Two equal rooms joined by one door

The hard box 0 < x < 10, 0 < y < 7 has a thin hard wall at x = 5, open for 1 < y < 3. Bound the lowest levels of the continuum −∇².

Bounds, including those on the lowest level's shift, are rounded outwards (lower ones down, upper ones up). Gaps and the shift come from the printed numbers.

Without the wall, the first levels are 149π²/4900 = 0.3001 and 74π²/1225 = 0.596205. With the door shut, the first is 74π²/1225 = 0.596205. At energy E, the mode sin qy with q = mπ/7 has κ = √(q² − E), and with unit value at the wall and zero at both ends, its slope drops there by D = 2κ coth 5κ.

Weinstein's method lowers the levels by relaxing ψ = 0 on the wall to the single condition ∫gψ dy = 0. Take g = 1 on (0, 0.75), 6 on (0.75, 1), 12 on (3, 3.25) and 2 on (3.25, 7), so that G = ∫g sin qy dy = [1 + 5 cos(3q/4) − 6 cos(q) + 12 cos(3q) − 10 cos(13q/4) − 2 cos(7q)]/q. At E = 0.53:

m | κ | D | G | G²/D ≤
1 | 0.573219i | −4.0555 | 8.6101 | −18.27
2 | 0.5251 | 1.061 | −2.110 | 4.20
3 | 1.1326 | 2.265 | 0.108 | 0.01
4 | 1.641 | 3.282 | −0.045 | 0.01
5 | 2.1226 | 4.245 | 5.202 | 6.38
6 | 2.5925 | 5.185 | 2.742 | 1.46
7 | 3.056 | 6.112 | 0.170 | 0.01
8 | 3.516 | 7.032 | −2.508 | 0.90
9 | 3.973 | 7.946 | 1.019 | 0.14
10 | 4.4285 | 8.857 | 1.622 | 0.30

The later terms add at most 4.66, for a total of at most −0.2. A negative total means that the constraint removes the one level below E, so λ₁ ≥ 0.53. From above, let ψ solve −∇²ψ = Eψ in each room. Across the door it is piecewise linear, with 0 at the ends and 5 at 1.5, 6 at 2 and 6 at 2.5. Its transform is F = [−10 sin(q) + 8 sin(3q/2) + 2 sin(2q) + 12 sin(5q/2) − 12 sin(3q)]/q². At E = 0.554:

m | κ | D | F | F²D ≤
1 | 0.593784i | −6.809 | 6.579 | −294.7
2 | 0.5017 | 1.017 | 7.579 | 58.5
3 | 1.122 | 2.244 | 2.779 | 17.4
4 | 1.6336 | 3.267 | −2.936 | 28.2
5 | 2.117 | 4.234 | −4.813 | 98.1
6 | 2.588 | 5.176 | −2.572 | 34.3
7 | 3.052 | 6.104 | 0.405 | 1.1
8 | 3.5124 | 7.025 | 1.284 | 11.6
9 | 3.970 | 7.940 | 0.350 | 1.0
10 | 4.426 | 8.852 | −0.347 | 1.1

The later terms add at most 35.9, for a total of at most −7.5. This has the sign of ∫|∇ψ|² − Eψ², so λ₁ ≤ 0.554. With several functions of each kind the sums become matrices, whose negative eigenvalues count the levels. The first row below starts afresh, with a constant g on each piece of wall and a single hat function in each door, and later rows subdivide these, most finely near the wall's tips. Levels that the first row already fixes to within 0.05% are left out.

functions g, ψ | λ₁ | λ₃ | λ₅ | λ₁'s gap/shift | time
2, 1 | 0.494 to 0.561 | 1.00 to 1.14 | 1.43 to 1.61 | 135% | 90 ms
7, 5 | 0.5423 to 0.5497 | 1.103 to 1.120 | 1.542 to 1.567 | 15% | 0.1 s
14, 9 | 0.5456 to 0.5474 | 1.112 to 1.116 | 1.553 to 1.559 | 3.6% | 0.2 s
28, 19 | 0.54648 to 0.54665 | 1.114 to 1.115 | 1.555 to 1.557 | 0.34% | 0.3 s

The shift of λ₁ from the shut room is 0.04955 to 0.04973, and the table divides by the first. This shift is also the splitting from the lowest odd state, since that ignores the door.